Completing the square for Li₂H₂⁷⁺ as a piece of the square lattice

Nuclei 1–4, of charges 3, 1, 1, 3, are fixed in the xy plane at (0,1), (1,0), (1,1) and (2,1), in units of 0.8. An electron in ℝ³, at distances r₁, …, r₄ from them, has H = −½Δ − 3/r₁ − 1/r₂ − 1/r₃ − 3/r₄ in atomic units. We bound its ground energy E from below by an inequality that holds point by point.

Bounds are rounded outwards (lower ones down, upper ones up). Gaps, and the percentages of them closed, come from the printed numbers.

For any real vector field F, ‖∇ψ + Fψ‖² ≥ 0 shows that E is at least the infimum of W = V + ½div F − ½|F|², V being H's potential. With unit vectors uᵢ pointing away from the nuclei, div uᵢ = 2/rᵢ. So F = 3u₁ + u₂ + u₃ + 3u₄ cancels V exactly, but reaches |F| = 8 far away and proves only E ≥ −32.

The point group C₂v makes the sites within {1,4} equivalent. The distances are
site | to 1 | to 2 | to 3 | to 4
1 | 0 | 1.13 | 0.8 | 1.6
2 | 1.13 | 0 | 0.8 | 1.13
3 | 0.8 | 0.8 | 0 | 0.8

Keep those cusps but let F = Σ fᵢuᵢ weaken with tᵢ = rᵢ/(rᵢ + 0.8). Then V + ½div F = Σ [(fᵢ − Zᵢ)/rᵢ + ½uᵢ·∇fᵢ], Zᵢ being the charges. Tuning the coefficients, and then searching among round ones nearby, gives
f₁ = 3 − 1.5t₁ − 2t₁² + 2.5t₁t₂ + t₁t₃ + 1.5t₁t₄,
f₂ = 1 − t₂ − t₂² + 0.5t₂t₃,
f₃ = 1 − 6t₃ − 5.5t₃² + 3t₃(t₁+t₄),
and the others by symmetry. Far away every t is 1, so Σ fᵢ = 2×4.5 + (−0.5) + (−4.5) = 4 and W = −8. At some nearer points, in floating point, with W from the two rounded columns before it:
point | all tᵢ | all fᵢ | V + ½div F | ½F² | W
centroid | 0.51 0.43 0.20 0.51 | 2.76 0.43 0.19 2.76 | −8.744 | 0.599 | −9.343
midway 2–3 | 0.53 0.33 0.33 0.53 | 2.68 0.61 −0.56 2.68 | −8.499 | 0.762 | −9.261
midway 1–3 | 0.33 0.53 0.33 0.60 | 3.13 0.28 −0.68 2.67 | −7.702 | 0.541 | −8.243
midway 1–2 | 0.41 0.41 0.41 0.61 | 3.02 0.50 −1.15 2.60 | −7.241 | 1.604 | −8.845
0.8 beyond 1, seen from the centroid | 0.50 0.70 0.66 0.75 | 3.52 0.04 −2.93 3.12 | −2.262 | 6.981 | −9.243
At a nucleus W stays finite, but can depend on the direction of approach: −8.53 ± 1.07 at 1, −9.14 ± 0.26 at 2 and −8.73 ± 0.09 at 3. The lowest value that a search finds is −9.605, at the distances 0.37, 1.3, 0.90, 1.7 from the nuclei. Points prove nothing between them, so interval arithmetic covers space, up to symmetry, with about 80000 boxes, and proves W ≥ −9.61 in all of them and beyond. Hence E ≥ −9.61.

W is concave in the coefficients, so tuning them is a convex problem. The proved floors below come from unrounded coefficients, tuned with a penalty on their size and a margin far away to spare boxes; the last column is the optimum without those, on sample points and uncertified. If ten million boxes give no proof, the penalty is raised, and the table counts only the last try. Gaps are measured from the top of −9.152 ≤ E ≤ −9.124, which 15 Sturmian shells give in 2.0 s.
terms in fᵢ | coefficients | E ≥ | gap/(−E) | boxes | time | optimum
tᵢ | 3 | −13.4 | 47% | 6000 | 0.5 s | −13.3
up to tᵢ² | 6 | −10.5 | 15% | 50000 | 0.7 s | −10.3
up to tᵢ⁴ | 12 | −10.12 | 11% | 300000 | 1.2 s | −10.09
up to tᵢ², tᵢtⱼ | 13 | −9.41 | 3.1% | 3000000 | 11 s | −9.40
up to tᵢ³, tᵢtⱼ | 16 | −9.3 | 1.9% | 7000000 | 27 s | −9.29
up to tᵢ⁴, tᵢtⱼ, tᵢ²tⱼ, tᵢtⱼ² | 33 | −9.3 | 1.9% | 400000 | 3.9 s | −9.18
Row 6's own tuning proved only −9.33, so it shows the floor of an earlier field in its family.

From the optimum −10.3, two more powers of tᵢ close 18% of the gap, and the products tᵢtⱼ instead close 77%. Leaving out one product and its symmetric partners lowers the optimum −9.40 to −9.55 for t₁t₃ (0.8 apart) and −9.47 for t₁t₄ (1.6 apart), but widens the fourth row's optimal gap by under a fifth for t₁t₂ (1.13 apart) or t₂t₃ (0.8 apart).